Lower bounds from smaller clusters, for α μ⁻ μ⁻ e⁻

Four point charges move in continuous three-dimensional space, with H = Σ pᵢ²/2mᵢ + Σᵢ<ⱼ qᵢqⱼ/rᵢⱼ and ħ = 1. Particles 1 to 4 are α, μ⁻, μ⁻, e⁻, with charges +2, −1, −1, −1 and masses 7294.3, 206.77, 206.77, 1 in electron masses, so that energies are in hartree. Only Coulomb forces act, and nothing decays. E is the bottom of the spectrum, at zero total momentum, with identical particles symmetric in space. Labels such as 12 name groups of particles. Bound E by splitting H.

Bounds are rounded outwards (lower ones down, upper ones up), with each ν in the sums over pairs rounded down. Gaps, and percentages of them, come from the printed numbers.

If H is split into pieces, E is at least the sum of their ground energies. An attraction −g/r with kinetic energy νk²/2, where the momentum k is conjugate to the separation, has the ground energy −g²/(2ν). An isolated pair has ν = 1/mᵢ + 1/mⱼ:
attracting pairs | g | ν | energy alone
12, 13 | 2 | 1/7294.3 + 1/206.77 | −402.1
14 | 2 | 1/7294.3 + 1 | −2.000

Drop the repulsions (23, 24, 34) and divide each particle's kinetic energy equally among its attractions. Rounded down, the pairs get ν₁₂ = ν₁₃ = 0.004881; ν₁₄ = 1.000, so E ≥ −½[2 × 4/0.004881 + 4/1.000] ≥ −821.6. Better, particle 1 gives 0.5 to 12 and 0.5 to 13. Then ν₁₂ = ν₁₃ = 0.004904; ν₁₄ = 1, and E ≥ −½[2 × 4/0.004904 + 4/1] ≥ −817.7.

At zero total momentum p₁ can be eliminated, and any combination Σcₙpₙ with cⱼ − cᵢ = 1 (and c₁ = 0) is conjugate to the separation of i and j. A semidefinite program picks
k₁₂ = p₂ + 0.014p₃ + 0.027p₄, ν₁₂ = 0.00497
k₁₃ = 0.014p₂ + p₃ + 0.027p₄, ν₁₃ = 0.00497
k₁₄ = p₄, ν₁₄ = 0.999
To four decimals, Σνk² is 0.005p₂² + 0.005p₃² + 0.999p₄² + 0.0003p₂·p₃ + 0.0003p₂·p₄ + 0.0003p₃·p₄, and twice the kinetic energy is 0.005p₂² + 0.005p₃² + 1.0001p₄² + 0.0003p₂·p₃ + 0.0003p₂·p₄ + 0.0003p₃·p₄. Unrounded, the latter minus the former is positive semidefinite. So E ≥ −½[2 × 4/0.004970 + 4/0.999] ≥ −806.9.

A triple can also keep part of a repulsion. Each takes a positive part of the kinetic form, which fixes its three ν (rounded here, with their shares of the isolated values; the rest of each is spent in triples that lack that pair). Its energy is at least inf (hφ)/φ for its Hamiltonian h and any φ > 0 (Barta). Here log φ is a polynomial of 255 terms in compactified distances, and Bernstein expansions verify the infimum. With optimized shares:
123: potential −1.994/r₁₂ − 1.994/r₁₃ + 1/r₂₃, with ν₁₂ = 0.004956 (99.7%), ν₁₃ = 0.004956 (99.7%), ν₂₃ = 0.009634 (99.6%). Its pair 12 alone would have −401.1, and the triple is above −582.32.
124 (and likewise 134): potential −0.006/r₁₂ − 1/r₁₄ + 1/r₂₄, with ν₁₂ = 0.00001756 (0.35%), ν₁₄ = 0.49339064 (49%), ν₂₄ = 0.49340777 (49%). No φ was verified here, but without repulsion a splitting into pairs, with the unrounded ν, puts it above −4.08.
So E ≥ −582.32 − 2 × 4.08 ≥ −590.5.

From above, the separately calculated fragments 123 + 4 give E ≤ −583.0, which 200 correlated Gaussians don't improve. Relative to that energy:
pieces | E ≥ | gap | seconds
pairs, equal shares | −821.6 | 41% | –
pairs, tuned shares | −817.7 | 40% | –
pairs, mixed momenta | −806.9 | 38% | 0.04
triples | −590.5 | 1.3% | 140
Thus −590.5 ≤ E ≤ −583.0, from the row for triples. Triples close 97% of the gap that pairs leave.

The rest is uncertified. The triples' own trial energies add up to −582.9, so all of their gap could come from bounding them, and not from the splitting. With the repulsions dropped, the best triples would give about −807. The last column is the loss, relative to |E|, of the best splitting without that triple and its copies.
triple | loss without it
123 | 38%
124 (×2) | under 0.5%